Bounds from closed walks for the Hubbard model on a two-dimensional net with four-rings, 8-rings and three sites per cell at n = 1

Spin-½ electrons move on an infinite two-dimensional lattice with sites A, B and C in each cell. Each cell's bonds, with the far end's cell offset in brackets, are of three types:
  α: A–B, with t = 1
  β: A–B(0,1), B–A(0,1), with t = 1
  γ: B–C, B–C(1,1), with t = 2
Coordination numbers are 3 for A, 5 for B, and 2 for C.

  H = −Σ_bonds t T_ij + Σ_sites U d_i,

with T_ij = Σ_σ (c†_iσ c_jσ + h.c.), n_i = n_i↑ + n_i↓ and d_i = n_i↑ n_i↓. Here U = 2. There is n = 1 electron per site, and e is the ground-state energy per site. What do closed walks prove about e and ⟨d⟩?

Bounds are rounded outwards (lower ones down, upper ones up). Gaps come from the printed bounds, as does the percentage after “at least”, which is rounded down.

The Langer–Mattis bound. The lattice is bipartite, with A and C on one side and B on the other, so averaging over particle–hole conjugation makes every ⟨n_iσ⟩ = ½. Then b_iσ = (2n_i,−σ − 1)c_iσ has {b, b†} = 1 and ⟨{c, b†}⟩ = 0, so c and b obey Pauli's principle as two orbitals would. Since d = (c†b + b†c)/4 + n_σ/2, H is quadratic in them apart from U/4 per site, and a level ε of the hopping matrix gives the block [[ε, 0.25], [0.25, 0]] for each spin. Filling the negative levels gives
  e ≥ 0.5 − avg √(ε² + 0.25),
where avg is the mean over that matrix's spectrum. The Fermi sea in a staggered magnetic field ±Δ has ⟨d_i⟩ = ¼ − m_i², m_i being its staggered shift of ⟨n_i↑⟩. With |U|m² ≥ 2Δm − Δ²/|U|,
  e ≤ 0.5 + Δ²/2 − avg √(ε² + Δ²).

At wave vector k the levels solve ε³ − (11 + 4 cos k₂ + 8 cos(k₁ + k₂) + 2 cos 2k₂)ε = 0. Let w count the walks of j steps to each site, weighted by the product of their t. Then Σw², averaged over the start, is M_2j = avg ε^2j.
  From A, by j:
    1: 1 on B(0,−1), B, B(0,1). Σw² = 3.
    2: 3 on A; 2 on A(0,−1), C(0,−1), C, A(0,1), C(0,1), C(1,0), C(1,1), C(1,2); 1 on A(0,−2), A(0,2). Σw² = 43.
    3: 15 on B; 14 on B(0,−1), B(0,1); 4 on B(−1,−2), B(−1,−1), B(−1,0), B(1,0), B(1,1), B(1,2); 3 on B(0,−2), B(0,2); 1 on B(0,−3), B(0,3). Σw² = 733.
    4: 43 on A; 38 on C, C(1,1); 36 on 4 sites; 32 on A(0,−1), A(0,1); 18 on A(0,−2), A(0,2); 12 on A(−1,−1), A(1,1); 8 on 10 sites; 6 on 4 sites; 4 on 6 sites; 2 on 4 sites; 1 on A(0,−4), A(0,4). Σw² = 13803.
  From B, by j:
    1: 2 on C, C(1,1); 1 on A(0,−1), A, A(0,1). Σw² = 11.
    2: 11 on B; 4 on B(−1,−1), B(1,1); 2 on B(0,−1), B(0,1); 1 on B(0,−2), B(0,2). Σw² = 163.
    3: 30 on C, C(1,1); 15 on A; 14 on A(0,−1), A(0,1); 8 on C(−1,−1), C(2,2); 4 on 10 sites; 3 on A(0,−2), A(0,2); 2 on 4 sites; 1 on A(0,−3), A(0,3). Σw² = 2741.
    4: 163 on B; 88 on B(−1,−1), B(1,1); 48 on B(0,−1), B(0,1); 26 on B(0,−2), B(0,2); 16 on B(−2,−2), B(−1,−2), B(−1,0), B(1,0), B(1,2), B(2,2); 8 on B(−1,−3), B(−1,1), B(1,−1), B(1,3); 4 on B(0,−3), B(0,3); 1 on B(0,−4), B(0,4). Σw² = 49843.
  From C, by j:
    1: 2 on B(−1,−1), B. Σw² = 8.
    2: 8 on C; 4 on C(−1,−1), C(1,1); 2 on A(−1,−2), A(−1,−1), A(−1,0), A(0,−1), A, A(0,1). Σw² = 120.
    3: 30 on B(−1,−1), B; 8 on B(−2,−2), B(1,1); 4 on B(−1,−2), B(−1,0), B(0,−1), B(0,1); 2 on B(−1,−3), B(−1,1), B(0,−2), B(0,2). Σw² = 2008.
    4: 120 on C; 76 on C(−1,−1), C(1,1); 38 on A(−1,−1), A; 36 on 4 sites; 16 on 4 sites; 8 on 12 sites; 6 on 4 sites; 4 on 4 sites; 2 on 4 sites. Σw² = 36040.
    5: 502 on B(−1,−1), B; 208 on B(−2,−2), B(1,1); 128 on 4 sites; 68 on 4 sites; 32 on 6 sites; 16 on 4 sites; 8 on 4 sites; 2 on 4 sites. Σw² = 682008.
Carried on to j = 6, this gives M_2 = (3 + 11 + 8)/3 = 22/3, M_4 = (43 + 163 + 120)/3 = 326/3, M_6 = (733 + 2741 + 2008)/3 = 5482/3, M_8 = (13803 + 49843 + 36040)/3 = 99686/3, M_10 = 639094 and M_12 ≈ 12829000. Numbers marked ≈ are rounded from exact fractions, which the later steps use.

In x = ε², the square root has negative even derivatives and positive odd ones. So Gauss's quadrature overestimates its mean, and Radau's, with an extra node at x = 0, underestimates it.
  One Gauss node, at M_2: e ≥ 0.5 − √(22/3 + 0.25) ≥ −2.2538.
  One Radau node, at M_4/M_2 = 163/11 with weight M_2²/M_4 = 242/489, and Δ = 0.6: 0.5 + 0.18 − (247/489) × 0.6 − (242/489)√(163/11 + 0.36) gives e ≤ −1.5511.
More nodes are zeros of the orthogonal polynomials P_(j+1) = εP_j − a_j P_(j−1), with a_j = 22/3, 247/33, 10746/2717, 7084/741, 292695/64078, ≈8.5211. An equation with ≈ has rounded coefficients, and the nodes solve the exact one. Each sum is of weight × square root, and its bound is certified from unrounded values.
  Gauss, to M_6: 247x² − 4637x + 7164 = 0 at 1.69866 and 17.07461; 0.63354 × 1.39594 + 0.36646 × 4.16228 ≈ 2.40969, so e ≥ −1.9097.
  Radau, to M_8, Δ = 0.51: 3x² − 85x + 512 = 0 at 8.68691 and 19.64643; 0.41927 × 0.51000 + 0.37191 × 2.99116 + 0.20882 × 4.46167 ≈ 2.25796, so e ≤ −1.6279.
  Gauss, to M_10: x³ − 32.901x² + 256.42x − 132.48 ≈ 0 at 0.55561, 11.36542 and 20.98010; 0.49783 × 0.89756 + 0.36182 × 3.40814 + 0.14035 × 4.60761 ≈ 2.32664, so e ≥ −1.8267.
  Radau, to M_12, Δ = 0.48: x³ − 41.422x² + 497.85x − 1586.8 ≈ 0 at 5.05124, 14.11363 and 22.25740; 0.38426 × 0.48000 + 0.22683 × 2.29818 + 0.30312 × 3.78735 + 0.08579 × 4.74213 ≈ 2.26059, so e ≤ −1.6453.
Walks of 16 steps give −1.7973 ≤ e ≤ −1.6509, and of 24 steps give −1.7825 ≤ e ≤ −1.6539, and of 32 steps give −1.7797 ≤ e ≤ −1.6545, in <0.1 s. By Radau's rule the lower formula is at most −1.7787.

Anderson's bound instead spreads one cell of H − μN over equivalent terms of an operator h on the sites A00 A01 B01 C01 A02 C12, numbered from 1, and takes its lowest level over all particle numbers. Sites are named by position, so B10 is site B of cell (1,0). The best weights, at μ = 1, round to
  h = −T_23 − 2(T_13 + T_35)/2 − 4(T_34 + T_36)/2 + 1.33(d_1 + d_5)/2 + 0.67 d_2 + 2 d_3 + 2(d_4 + d_6)/2 − 0.67(n_1 + n_5)/2 − 0.33 n_2 − n_3 − (n_4 + n_6)/2.
With 0, 1, 2, … electrons the lowest levels are about 0.00, −4.06, −7.55, −7.88, −8.20, −8.50, −8.789, −8.50, −8.20, −7.88, −7.55, −4.06, 0.00. The proved minimum gives e ≥ [−8.7891 + 1 × 3]/3 = −1.9297.
Below, U varies, and the best bounds' gap is relative to |upper bound|.
U | Langer–Mattis | cluster | upper bound | gap
0.5 | −2.0101 | −2.1383 | −1.9670 | 2.2%
1 | −1.9252 | −2.0670 | −1.8599 | 3.5%
2 | −1.7797 | −1.9297 | −1.6545 | 7.6%
4 | −1.5372 | −1.6771 | −1.2938 | 19%
8 | −1.1809 | −1.2651 | −0.8221 | 44%
The cluster is better in no row. At large U the two formulas tend to −(44/3)/|U| and −(22/3)/|U|.

At U = 2, a Hartree–Fock state (local spins up to 0.38, a net spin of 0.17 per site) improves the upper bound to −1.6853, so at least 24% of the gap between the two 32-step bounds lies on the upper side. Thus −1.7797 ≤ e ≤ −1.6853. The lower bound comes from walks of 32 steps, by a separate certificate that is not shown. Since e is concave in U with slope ⟨d⟩, the chord to U = 8 gives ⟨d⟩ ≥ (−1.1809 + 1.6853)/6 ≥ 0.084, and that to U = 0 gives ⟨d⟩ ≤ (−1.6853 + 2.1170)/2 ≤ 0.216. The bound −2.1170 at U = 0 is from the same Gauss rule. Uncertified, the 32-step lower bound's slope is 0.136, and the best trial state has 0.189.